A pentagon in the magnetic field B = 0.4

The vertices are (0, 0), (9, 1), (8, 8), (4, 8) and (0, 7). Bound the lowest eigenvalue λ₁ of the continuum (−i∇ − A)², with curl A = B and hard walls.

Bounds, including that on |A|, are rounded outwards (lower ones down, upper ones up). Percentages come from the printed bounds.

The flux is 0.4×62/2π = 3.95 quanta. Take A = B(−0.5y + 1.9, 0.5x − 2.1).

corner | A/B | squared
(0, 0) | (1.9, −2.1) | 8.02
(9, 1) | (1.4, 2.4) | 7.72
(8, 8) | (−2.1, 1.9) | 8.02
(4, 8) | (−2.1, −0.1) | 4.42
(0, 7) | (−1.6, −2.1) | 6.97

So |A| ≤ 2.84B, and by the triangle inequality no √λₙ moves faster than 2.84 per unit of B. If the bound so carried for level n exceeds Ritz value n − 1, Lehmann–Goerisch restores tight lower bounds below n. Each step thus spends at least one level. At B = 0, where Lehmann–Goerisch starts the chain from Liu's bound on a higher level, 0.31902 ≤ λ₁ ≤ 0.31903. Each row carries one bound to the next field, checks it against the Ritz value below it, and encloses λ₁ there.

at the old B | new B | carried bound | Ritz | λ₁
λ₂₆ ≥ 6.558 | 0.002 | (√6.558 − 0.00568)² ≥ 6.528 | λ₂₅ ≤ 6.380 | 0.3190 to 0.3191
λ₂₅ ≥ 6.245 | 0.024 | (√6.245 − 0.06248)² ≥ 5.936 | λ₂₄ ≤ 5.850 | 0.3195 to 0.3196
λ₂₄ ≥ 5.806 | 0.026 | (√5.806 − 0.00568)² ≥ 5.778 | λ₂₃ ≤ 5.686 | 0.3196 to 0.3197
λ₂₃ ≥ 5.563 | 0.034 | (√5.563 − 0.02272)² ≥ 5.456 | λ₂₂ ≤ 5.371 | 0.3201 to 0.3202
λ₂₂ ≥ 5.330 | 0.04 | (√5.330 − 0.01704)² ≥ 5.251 | λ₂₁ ≤ 5.156 | 0.3206 to 0.3207
λ₂₁ ≥ 5.117 | 0.042 | (√5.117 − 0.00568)² ≥ 5.091 | λ₂₀ ≤ 5.020 | 0.3207 to 0.3208
λ₁₉ ≥ 4.892 | 0.052 | (√4.892 − 0.0284)² ≥ 4.767 | λ₁₈ ≤ 4.730 | 0.3216 to 0.3217
λ₁₈ ≥ 4.698 | 0.078 | (√4.698 − 0.07384)² ≥ 4.383 | λ₁₇ ≤ 4.335 | 0.3250 to 0.3251
λ₁₇ ≥ 4.310 | 0.088 | (√4.310 − 0.0284)² ≥ 4.192 | λ₁₆ ≤ 4.150 | 0.3266 to 0.3267
λ₁₆ ≥ 4.125 | 0.122 | (√4.125 − 0.09656)² ≥ 3.742 | λ₁₅ ≤ 3.708 | 0.3336 to 0.3337
λ₁₅ ≥ 3.693 | 0.126 | (√3.693 − 0.01136)² ≥ 3.649 | λ₁₄ ≤ 3.625 | 0.3345 to 0.3346
λ₁₄ ≥ 3.607 | 0.134 | (√3.607 − 0.02272)² ≥ 3.521 | λ₁₃ ≤ 3.481 | 0.3366 to 0.3367
λ₁₃ ≥ 3.456 | 0.156 | (√3.456 − 0.06248)² ≥ 3.227 | λ₁₂ ≤ 3.196 | 0.3427 to 0.3428
λ₁₂ ≥ 3.190 | 0.168 | (√3.190 − 0.03408)² ≥ 3.069 | λ₁₁ ≤ 3.042 | 0.3465 to 0.3466
λ₁₁ ≥ 3.033 | 0.202 | (√3.033 − 0.09656)² ≥ 2.705 | λ₁₀ ≤ 2.685 | 0.3585 to 0.3586
λ₁₀ ≥ 2.682 | 0.236 | (√2.682 − 0.09656)² ≥ 2.375 | λ₉ ≤ 2.352 | 0.3726 to 0.3727
λ₉ ≥ 2.343 | 0.252 | (√2.343 − 0.04544)² ≥ 2.205 | λ₈ ≤ 2.196 | 0.3799 to 0.3800
λ₈ ≥ 2.188 | 0.258 | (√2.188 − 0.01704)² ≥ 2.137 | λ₇ ≤ 2.115 | 0.3827 to 0.3828
λ₇ ≥ 2.112 | 0.312 | (√2.112 − 0.15336)² ≥ 1.689 | λ₆ ≤ 1.673 | 0.4109 to 0.4110
λ₆ ≥ 1.671 | 0.34 | (√1.671 − 0.07952)² ≥ 1.471 | λ₅ ≤ 1.461 | 0.4272 to 0.4273
λ₅ ≥ 1.458 | 0.366 | (√1.458 − 0.07384)² ≥ 1.285 | λ₄ ≤ 1.268 | 0.4434 to 0.4435
λ₄ ≥ 1.267 | 0.4 | (√1.267 − 0.09656)² ≥ 1.058 | λ₃ ≤ 0.9154 | 0.465953 to 0.465957

After 22 steps with 561 quintic functions (5.7 s), 0.465953 ≤ λ₁ ≤ 0.465957, a width of 0.0027% of the magnetic shift, which is about 0.465957 − 0.31902 = 0.146937. Also 0.6347 ≤ λ₂ ≤ 0.6348 and 0.9152 ≤ λ₃ ≤ 0.9154. The Landau bound λ₁ ≥ B reaches 86% of λ₁, and the diamagnetic bound, which is the field-free 0.31902, reaches 68%. Uncertified, the field-free state has the position covariance C ≈ [2.34, 0.11; 0.11, 1.78], so its shift B² det C/tr C ≈ 0.161 in the best linear gauge is 1.10 times the true one.